A spin-6 Bose gas with collision energies 2, 8, 6, 3, 0, 7, 6: bounds for all particle numbers

N bosons of spin f = 6 share one spatial mode, so each has 13 states. With n_F the number of pairs of total spin F = 0, 2, 4, 6, 8, 10, 12,
H = 2 n₀ + 8 n₂ + 6 n₄ + 3 n₆ + 7 n₁₀ + 6 n₁₂.
Bound the ground-state energy E_N for every N, and the energy per pair e = lim 2E_N/N².

Bounds are rounded outwards (lower ones down, upper ones up), and the certificate's constant and x_F terms down. Gaps and percentages come from the printed numbers, and pair fractions are rounded to sum to 1.

The energy per pair is linear in the fractions x_F of pairs with each F, and any condensate bounds it from above. In one Zeeman state the x_F are squared Clebsch–Gordan coefficients, and the energies are about 6 for |6⟩, 6.478 for |5⟩, 4.222 for |4⟩, 4.337 for |3⟩, 4.878 for |2⟩, 5.312 for |1⟩ and 4.942 for |0⟩. The lowest has x = (0, 0, 0, 0, 45/133, 110/437, 66/161). Among all superpositions of two Zeeman states, the following have the two lowest interior minima. The state √p |4⟩ + √(1 − p) |−4⟩ has at most 4.2217 p² + 4.2217 (1 − p)² + 6.0188 p(1 − p), which is at most 3.616 at p = 1/2. The state √p |6⟩ + √(1 − p) |−2⟩ has at most 6 p² + 4.8777 (1 − p)² + 4.2136 p(1 − p), which is at most 3.726 at p = 0.416. Varying all 13 amplitudes gives e ≤ 3.582, with x ≈ (0.056, 0, 0.127, 0.073, 0.357, 0.167, 0.220).

For k = 1, …, 12, the rank-k multipole's square, N + 2 Σ R_k(F) n_F with the 6j symbol R_k(F) = 13{6 6 F; 6 6 k}, isn't negative. So G_k = Σ R_k(F) x_F ≥ −1/(N − 1), which tends to 0. Minimizing over the x_F under such conditions bounds e from below. Start from e ≥ 0 at x₈ = 1, and each time impose the violated one that gains most. Only the closest runners-up are named, and bounds come from the unrounded minima.
1. G₅ = (−5236 x₀ − 578 x₂ + 2320 x₄ − 903 x₆ − 930 x₈ + 1749 x₁₀ + 484 x₁₂)/5236 is −0.178 there. Imposing G₅ ≥ 0 gives e ≥ 1.716, at x₄ = 93/325 and x₈ = 232/325. In its place, G₁ (which was −0.14) would give 0.857, G₂ (which was −0.48) would give 0.649 and G₆ (which was −0.33) would give 0.497.
2. G₆ = (14212 x₀ − 1938 x₂ − 3800 x₄ + 5253 x₆ − 4710 x₈ + 5797 x₁₀ + 484 x₁₂)/14212 is −0.313 there. Imposing G₆ ≥ 0 gives e ≥ 2.745, at x₆ ≈ 0.108, x₈ ≈ 0.546 and x₁₀ ≈ 0.346. In its place, G₂ (which was −0.24) would give 2.631 and G₁ (which was −0.32) would give 2.399.
3. G₂ = (770 x₀ + 609 x₂ + 280 x₄ − 105 x₆ − 370 x₈ − 275 x₁₀ + 484 x₁₂)/770 is −0.401 there. Imposing G₂ ≥ 0 gives e ≥ 3.218, at x₀ ≈ 0.046, x₄ ≈ 0.344, x₆ ≈ 0.354 and x₈ ≈ 0.256. In its place, G₁ (which was −0.025) would give 2.800.
4. G₁ = (−42 x₀ − 39 x₂ − 32 x₄ − 21 x₆ − 6 x₈ + 13 x₁₀ + 36 x₁₂)/42 is −0.522 there. Imposing G₁ ≥ 0 gives e ≥ 3.497, at x₄ ≈ 0.108, x₆ ≈ 0.248, x₈ ≈ 0.305, x₁₀ ≈ 0.073 and x₁₂ ≈ 0.266. In its place, G₇ (which was −0.076) would give 3.418.
All 12 now hold. As Σ x_F = 1,
2 x₀ + 8 x₂ + 6 x₄ + 3 x₆ + 7 x₁₀ + 6 x₁₂ ≥ 3.4971 + 7.419 G₅ + 3.643 G₆ + 1.837 G₂ + 0.628 G₁ + 1.0699 x₀ + 4.9488 x₂,
so for every N, 3.4971 N(N − 1) − 13.527 N ≤ 2E_N ≤ 3.582 N(N − 1). This certificate is rounded.

Unrounded, the best condensate has, for k ≤ 8, G₁ ≈ 0, G₂ ≈ 0, G₃ ≈ 0.067, G₄ ≈ 0.16, G₅ ≈ 0, G₆ ≈ 0.0066, G₇ ≈ 0.0054, G₈ ≈ 0.23. With its energy rounded up to 3.582, the excess of 0.0849 over 3.4971 comes from the certificate's terms (multiplier times value in the unrounded state), led by 1.0699·0.0564 for x₀ (71%) and 3.643·0.00665 for G₆ (29%).

Any q of the bosons have at least the q-particle ground energy, so that energy per pair also bounds e. It can be taken for the plain H, or after subtracting the best multiples of the G_k.
q | levels | e ≥, plain | e ≥, with G_k | gap | time
2 | 7 | 0.000 | 3.497 | 7.3% | 1 ms
3 | 25 | 1.487 | 3.497 | 7.3% | 0.2 s
4 | 86 | 1.487 | 3.497 | 7.3% | 0.4 s
6 | 676 | 2.557 | 3.497 | 7.3% | 2 s
Gaps are shares of 432/91 − 3.582, the gain over the mean pair energy. So 3.497 ≤ e ≤ 3.582. With the energy capped at that upper bound, the linear program proves that the optimal condensate has a spin per boson, √(42 G₁), of at most 2.38.

At finite N, the bounds on E_N are:
N | ≥ (same certificate) | ≥ (linear program at this N) | ≤ (diagonalization) | ≤ (condensate)
4 | −6.1 | 1.1 | 9.0 | 21.5
5 | 1.1 | 5.7 | 23.3 | 35.9
6 | 11.8 | 15.1 | 38.4 | 53.8
8 | 43.8 | 45.7 | 76.9 | 100.3
9 | 65.0 | 67.0 | 105.5 | 129.0